Moment hierarchy for the spin-1/2 anisotropic XY model on the J₁–J₂ honeycomb lattice, J = (−1, 1), η = −0.5

Spins 1/2 with Pauli matrices X, Y, Z sit on the infinite J₁–J₂ honeycomb lattice. Its 2D cell has two sites (A1, A2), and A2(−1,0) is A2 shifted by (−1,0) cells. Each cell's nine bonds form two symmetry classes:
class 1, J₁ = −1: A1–A2, A1–A2(−1,0), A1–A2(0,−1) (first neighbours, making a connected net)
class 2, J₂ = 1: A1–A1(1,0), A1–A1(0,1), A1–A1(1,−1), A2–A2(1,0), A2–A2(0,1), A2–A2(1,−1) (second neighbours, making separate nets)
H = Σ J (XᵢXⱼ + η YᵢYⱼ) counts each bond once, with η = −0.5. Bound the ground-state energy per site, e.

Bounds and proved ranges are rounded outwards (lower ends down, upper ends up). Gaps and percentages come from the printed numbers.

Let x₁, x₂ be the means of ⟨XX⟩ over each class and y₁, y₂ those of ⟨YY⟩ over each class. Then e = −1.5 x₁ + 3x₂ + 0.75 y₁ − 1.5 y₂. One bond splits into blocks with ZZ = −1 and 1, with levels −0.5, 0.5, −1.5, 1.5. Term by term, e ≥ −(9/2) × 1.5 = −6.7500.

Any state bounds e from above. These repeat a unit along the given cell vectors, perhaps with commuting or disjoint gates on top, so that interval arithmetic can evaluate them on the infinite lattice.
optimized unit | repeated by | e ≤
two unentangled spins | (1,0) (0,1) | −2.25 + 10⁻⁶
two spins with 9 commuting gates exp(−iθSᶻSᶻ), one a bond, in local axes | (1,0) (0,1) | −2.4479
one 16-site cluster | (3,−2) (1,2) | −2.3967
one 16-site cluster joined by four 4-site gates | (2,0) (2,−4) | −2.4419

The matrix ⟨P†Q⟩ over any list of operators is positive semidefinite in every state. A ground state averaged over symmetries keeps its energy, so entries can be equated under translations and 12 point operations, and many vanish or coincide by spin symmetries and time reversal. Optimizing over the remaining entries, or moments, is a semidefinite program, whose dual certificate is verified in interval arithmetic. The list is centred on A1, with 1 included, and reach is the sum of an operator's sites' distances from the centre, in bonds. For example, with A1, A2, A1(1,0), A2(−1,0) as sites 0 to 3, the matrix's real part includes
P \ Q | X₀ | X₁ | X₂ | iZ₀Y₂ | iZ₀Y₃
X₀ | 1 | x₁ | x₂ | y₂ | y₁
X₁ | x₁ | 1 | x₁ | 0 | 0
X₂ | x₂ | x₁ | 1 | −⟨Z₀Z₂⟩ | 0
iZ₀Y₂ | y₂ | 0 | −⟨Z₀Z₂⟩ | 1 | ⟨Y₂Y₃⟩
iZ₀Y₃ | y₁ | 0 | 0 | ⟨Y₂Y₃⟩ | 1

rung | operators added (how many) | moments | e ≥ | relative gap to −2.4479 | uncertified x₁, x₂, y₁, y₂ | seconds
1 | X, Y, Z to reach 1 (30); H's own bond strings to reach 1 (18) | 18 | −2.8269 | 15% | 0.14, −0.24, −0.84, 0.84 | <0.1
2 | X, Y, Z to reach 5 (498); H's own bond strings to reach 4 (204) | 835 | −2.8085 | 15% | 0.19, −0.20, −0.85, 0.85 | 2
3 | other Pauli strings on bonds to reach 2 (168) | 1341 | −2.5008 | 2.2% | 0.10, −0.11, −0.90, 0.90 | 4
4 | X, Y, Z to reach 6 (705); H's own bond strings to reach 5 (354); other Pauli strings on bonds to reach 4 (714) | 3877 | −2.4996 | 2.1% | 0.10, −0.11, −0.90, 0.90 | 43

Starting from rung 3's −2.5008, each group of operators is either dropped or extended by one shell, and the extensions' gains were used to choose rung 4:
operators | e ≥ if dropped | next reach (how many) | moments | e ≥ if extended
X, Y, Z | −2.6398 | 6 (705) | 1449 | −2.5000
H's own bond strings | −2.5008 | 5 (354) | 1943 | −2.5008
other Pauli strings on bonds | −2.8085 | 3 (462) | 2287 | −2.5000
Dropping other Pauli strings on bonds costs most, 0.3077 or 582% of that rung's gap.

Rung 4 raises the −6.7500 found by hand to −2.4996, with a separate certificate that isn't printed. So −2.4996 ≤ e ≤ −2.4479, which is 0.1979 to 0.2496 below the unentangled state's −2.25. Diagonalizing 16 sites with periods (3,−2) (1,2) gives an uncertified −2.4536. Minimizing and maximizing a mean under rung 3 and e ≤ −2.4479 bounds it too.
symmetry-averaged mean | rung 4, uncertified | best trial state | proved range
x₁ | 0.097 | 0.068 | 0.014 to 0.181
x₂ | −0.111 | −0.079 | −0.181 to −0.046
y₁ | −0.899 | −0.937 | not run
y₂ | 0.898 | 0.938 | 0.768 to 0.972
XX on A1–A2(1,−1) (2 steps) | −0.074 | not run | −0.215 to 0.064
XX on A1–A2(1,0) (2 steps) | −0.019 | not run | −0.101 to 0.063
XX on A1–A2(2,−1) (3 steps) | 0.026 | not run | −0.064 to 0.115
XX on A1–A2(1,1) (3 steps) | 0.016 | not run | not run
XX on A1–A2(−2,−2) (4 steps) | −0.015 | not run | not run

At other values of η, rung 3 and a state with commuting gates, its repeating unit and angles chosen afresh for each row, give these bounds, beside the rung's uncertified means:
η | e ≥ | e ≤ | relative gap | x₁ | x₂ | y₁ | y₂ | XX on A1–A2(1,−1)
−1.1 | −5.0729 | −5.0573 | 0.31% | 0.05 | −0.05 | −0.98 | 0.98 | −0.02
−0.9 | −4.1974 | −4.1766 | 0.50% | 0.06 | −0.06 | −0.97 | 0.97 | −0.03
−0.7 | −3.3349 | −3.3044 | 0.92% | 0.07 | −0.08 | −0.95 | 0.95 | −0.04
−0.3 | −1.7702 | −1.5513 | 14% | 0.15 | −0.25 | −0.59 | 0.59 | −0.21
−0.1 | −1.5141 | −1.5050 | 0.60% | 0.32 | −0.33 | −0.09 | 0.06 | −0.49
0.3 | −1.5793 | −1.5349 | 2.9% | 0.29 | −0.33 | 0.11 | −0.10 | −0.46